Band bottom of a hexagonal array of quantum dots with space group P3₂21

A particle in the infinite continuum has H = −∇²/(4π²) + V. The cell is spanned by two unit vectors 120° apart and a perpendicular one of length 1.6. With centres in fractional coordinates, V = −8 in balls of radius 0.21 centred at (0.1, 3/4, 0), (1/4, 0.35, 2/3), (0.35, 1/4, 1/3), (0.65, 0.9, 1/3), (3/4, 0.1, 0) and (0.9, 0.65, 2/3); and V = 0 elsewhere. Bound its least energy E₀.

Bounds are rounded outwards (lower ones down, upper ones up), and each term in a sum's upper bound is rounded up. Percentage widths come from the printed numbers.

The balls fill f = 6×(4π/3)×0.21³/(1.6×√3/2) ≈ 0.167976 of the cell. So ⟨V⟩ ≈ −1.344, its variance is σ² ≈ 8.9446, and −8 ≤ E₀ ≤ −1.34. Wave vectors are listed in the reciprocal basis, so exp(2πi G·r) is periodic for integers G = (h, j, l), and |G|² = (4/3)[h² + hj + j² + (75/256)l²]. The ground state is periodic, and every wave but the constant has kinetic energy t = |G|² ≥ 0.390625. Temple's bound fails, since 0.390625 − 8 doesn't exceed ⟨V⟩. Capping all those t at 0.390625 lowers H to 0.390625 + V minus 0.390625 times the projector on the constant. So E is a lower bound if 0.390625 + V − E is positive, with harmonic mean at least 0.390625. At E = −7.68 that mean is 1/(0.167976/0.070625 + 0.832024/8.070625) ≈ 0.403.

The Fourier coefficients are V(G) = V f F S, where F = 3(sin x − x cos x)/x³ at x = 2π|G| × radius, and S is the mean of exp(−2πi G·r) over the centres. Let w sum |V(G)|² over a set of equivalent G, so that by Parseval the w total σ². Among the first shells, it vanishes for (0, 0, 1) and (0, 0, 2). Off the constant, H ≥ t − 8, so by the Schur complement any E below −7.609375 with Σ w/(t − 8 − E) ≤ ⟨V⟩ − E is a lower bound. Try E = −7.61, with F and w calculated from unrounded values:

G | count | t | x | F | S | w | w/(t − 0.39) ≤
(1, 0, 0) | 6 | 4/3 | 1.52 | 0.786 | 0.074 | 0.03643 | 0.039
(1, 0, 1) | 6 | 331/192 | 1.73 | 0.730 | 0.225 + 0.390i | 1.1689 | 0.877
(0, 1, 1) | 6 | 331/192 | 1.73 | 0.730 | 0.106 − 0.183i | 0.2592 | 0.195
(1, 0, 2) | 6 | 139/48 | 2.25 | 0.579 | 0.106 − 0.183i | 0.1627 | 0.065
(0, 1, 2) | 6 | 139/48 | 2.25 | 0.579 | 0.225 + 0.390i | 0.73376 | 0.293
(0, 0, 3) | 2 | 225/64 | 2.47 | 0.508 | 1 | 0.93045 | 0.298

The remaining 5.653, or 63% of σ², has t ≥ 4 and adds at most 1.566. The total, 3.333, is under ⟨V⟩ − E ≥ 6.266, so E₀ ≥ −7.61, which beats −7.68.

In real space, cut out a ball of radius 0.28 around each dot, with a free (Neumann) wall, which can only lower the energy. These don't overlap, and H ≥ 0 between them. At E = −5.08 the radial solution sin(qr)/r has q ≈ 10.7367, no node, and u′/u ≈ −13.51 at r = 0.21. The outer solution, with decay rate 14.162 and no slope at the wall, has the lower value −13.62 there. Joined, they make a positive u with Hu ≥ Eu, so E₀ ≥ −5.08, which is better than −7.61.

Now keep all waves below t = Λ, and write [g] for a function's matrix in them. Schur's bound subtracts ([V²] − [V]²)/(Λ − 8 − E) from [V]. Capping the kinetic energy at Λ replaces [V] by [1/(Λ + V − E)]⁻¹ − Λ + E, since a positive g is at least [1/g]⁻¹. Either way, E is a lower bound if t plus that matrix has no eigenvalue below E.

waves | Λ | Ritz (upper) | Schur | capped | width/(⟨V⟩ − E₀) | time
1 | 0.391 | −1.34 | −8.81 | −7.68 | 191% | 5 ms
23 | 2.90 | −2.25 | −7.89 | −5.96 | 112% | 8 ms
43 | 4.39 | −3.26 | −7.20 | −5.37 | 64% | 15 ms
135 | 8.85 | −4.48 | −5.37 | −4.92 | 13% | 66 ms
391 | 52/3 | −4.62 | −4.82 | −4.78 | 4.8% | 0.7 s
989 | 31.1 | −4.661 | −4.729 | −4.719 | 1.7% | 13 s

So −4.719 ≤ E₀ ≤ −4.661. The table's percentages take ⟨V⟩ − E₀ as 3.317. From 135 waves on, the width falls about as Λ^−1.6. The Ritz state has kinetic energy 2.3, and 86% of its weight in the balls, which fill 17%.

Second-order perturbation theory has Σw/t ≈ 0.0273 + 0.6780 + 0.1504 + 0.0562 + 0.2534 + 0.2647, plus at most 1.414. Its energy, in [−4.19, −2.77], is provably too high.

At other strengths:

V scaled by | ⟨V⟩ | capped, one wave | E₀ from 391 waves
−1 | 1.34 | 0.06 | [0.463, 0.495]
0.25 | −0.34 | −1.69 | [−0.530, −0.517]
1 | −1.34 | −7.68 | [−4.78, −4.62]
4 | −5.38 | −31.68 | [−27.96, −27.40]